Sums of squares for a spin-½ chain with XX, XZ, ZX and X terms

Each site n ∈ ℤ has a spin ½, with Pauli matrices Xₙ, Yₙ, Zₙ, and

H = Σₙ [XₙXₙ₊₁ + XₙZₙ₊₁ + ZₙXₙ₊₁ + 0.5 Xₙ].

Bound the ground-state energy per site, e, by writing H as a constant plus squares.

Bounds are rounded outwards (lower ones down, upper ones up), but values after ≈ are rounded to the nearest. Gaps come from the printed numbers.

Term by term, e ≥ −3.5. Anticommuting terms do better, with a term shared among its translates where that helps: (X₁Z₂ + 0.5X₂)² = 1.25 and (X₁X₂ + 0.5Z₁X₂ + 0.5Z₂X₃)² = 1.5, so e ≥ −√1.25 − √1.5 ≥ −2.343.

A square A†A has a nonnegative mean, and a Pauli string's lies in [−1, 1]. Write ≃ for equality once summed over translates.
A = 3 + 2X₁Z₂ + 2X₂Z₃ has A†A = 17 + 12X₁Z₂ + 12X₂Z₃ ≃ 17 + 24X₁Z₂.
B = 10 + 2X₂ + 7X₁X₂ + 7Z₂X₃ has B†B = 202 + 28X₁ + 40X₂ + 140X₁X₂ + 140Z₂X₃ ≃ 202 + 68X₁ + 140X₁X₂ + 140Z₁X₂.
The summand of H is then ≃ (1/24) A†A + (1/140) B†B − 1807/840 + (1/70) X₁, so e ≥ −1807/840 − 1/70 = −1819/840 ≈ −2.1655.

A better choice:
C = 9 + 2X₂ − Z₂ + 5X₁X₂ + 5Z₁X₂ + 5Z₂X₃ has C†C = 161 + 20X₁ + 20Z₁ + 36X₂ − 18Z₂ − 10X₃ + 90X₁X₂ + 90Z₁X₂ + 90Z₂X₃ ≃ 161 + 46X₁ + 2Z₁ + 90X₁X₂ + 180Z₁X₂.
D = 9 + 2X₂ − Z₂ + 5X₁Z₂ + 5X₂X₃ + 5X₂Z₃ has D†D = 161 − 10X₁ + 36X₂ − 18Z₂ + 20X₃ + 20Z₃ + 90X₁Z₂ + 90X₂X₃ + 90X₂Z₃ ≃ 161 + 46X₁ + 2Z₁ + 90X₁X₂ + 180X₁Z₂.
The summand of H is then ≃ (1/180) C†C + (1/180) D†D − 161/90 − (1/90) X₁ − (1/45) Z₁, so e ≥ −161/90 − 1/90 − 1/45 = −82/45 ≈ −1.8222.

A better choice:
E = 12 + 2X₂ − 2Z₂ + 6X₁X₂ − iX₁Y₂ + 7Z₁X₂ + 7Z₂X₃ has E†E = 287 + 24X₁ + 28Z₁ + 48X₂ − 36Z₂ − 28X₃ + 148X₁X₂ + 4X₁Z₂ + 168Z₁X₂ + 168Z₂X₃ − 14X₁X₂X₃ ≃ 287 + 44X₁ − 8Z₁ + 148X₁X₂ + 4X₁Z₂ + 336Z₁X₂ − 14X₁X₂X₃.
F = 11 + X₂ − Z₂ + 6X₁Z₂ + 6X₂X₃ + 6X₂Z₃ + X₂X₃X₄ − X₂Z₃X₄ has F†F = 233 − 12X₁ + 22X₂ − 22Z₂ + 12X₃ + 12Z₃ + 132X₁Z₂ + 132X₂X₃ + 132X₂Z₃ + 2X₃X₄ − 2Z₃X₄ + 22X₂X₃X₄ − 22X₂Z₃X₄ ≃ 233 + 22X₁ − 10Z₁ + 134X₁X₂ + 264X₁Z₂ − 2Z₁X₂ + 22X₁X₂X₃ − 22X₁Z₂X₃.
G = 1 + 4X₂ + 2X₃ + 2Z₃ − 2iX₁Y₂ + X₂X₃ has G†G = 30 + 12X₂ + 12X₃ + 4Z₃ + 16X₁Z₂ + 18X₂X₃ + 16X₂Z₃ + 4X₁Z₂X₃ ≃ 30 + 24X₁ + 4Z₁ + 18X₁X₂ + 32X₁Z₂ + 4X₁Z₂X₃.
The summand of H is then ≃ 0.00299 E†E + 0.00212 F†F + 0.0134 G†G − 1.75409 + 0.0002 X₁ − 0.00848 Z₁ + 0.0322 X₁X₂ − 0.00044 X₁Z₂ − 0.0004 Z₁X₂ − 0.00478 X₁X₂X₃ − 0.00696 X₁Z₂X₃, so e ≥ −1.80755, after subtracting the sizes of the leftover strings.

Matrix-product states of bond dimension χ give e ≤ −1.699 (χ = 2 to 32). From its unrounded means, the best has ⟨E†E⟩ = 13, ⟨F†F⟩ = 9.1 and ⟨G†G⟩ = 1.3. With their weights these contribute 0.039 + 0.019 + 0.017 = 0.075 to its excess of about 0.109 over −1.80755, and the leftover strings the rest. The best product state found has −1.6357, which puts the correlation energy at about 0.0633. Gaps to −1.699 below are fractions of that.

A semidefinite program finds the best squares built from all strings, of limited length, in a window of sites, with leftover terms of H bounded by their size:

most factors | most sites spanned | window | strings | e ≥ | gap | time
1 | 1 | 4 | 13 | −2.260 | 886% | 0.01 s
1 | 1 | 12 | 37 | −2.260 | 886% | 0.03 s
2 | 2 | 4 | 40 | −1.762 | 99.5% | 0.02 s
2 | 2 | 10 | 112 | −1.724 | 39% | 0.4 s
2 | 3 | 6 | 100 | −1.721 | 35% | 0.3 s
3 | 3 | 4 | 112 | −1.762 | 99.5% | 0.2 s
3 | 3 | 6 | 208 | −1.716 | 27% | 3 s
2 | 3 | 10 | 184 | −1.715 | 25% | 3 s

So −1.715 ≤ e ≤ −1.699. The lower bound comes from the row (2, 3, 10), by a separate certificate that is not printed. The row (2, 3, 6) falls from −1.721 to −1.724 when the squares may not use XₙXₙ₊₂ anywhere, −1.724 without Zₙ, −1.724 without Xₙ, −1.724 without Yₙ, −1.723 without XₙXₙ₊₁, −1.723 without ZₙXₙ₊₁, −1.723 without XₙZₙ₊₁ and −1.722 without ZₙZₙ₊₁. Other strings, which it uses no more than these, were not tested.

uncertified mean | best row's optimum | trial state
XₙXₙ₊₁ | −0.579 | −0.599
XₙZₙ₊₁ | −0.544 | −0.527
ZₙXₙ₊₁ | −0.544 | −0.527
Xₙ | −0.095 | −0.093
Zₙ | 0.149 | 0.144
XₙXₙ₊₁Xₙ₊₂ | 0.051 | 0.052
XₙZₙ₊₁Xₙ₊₂ | 0.149 | 0.144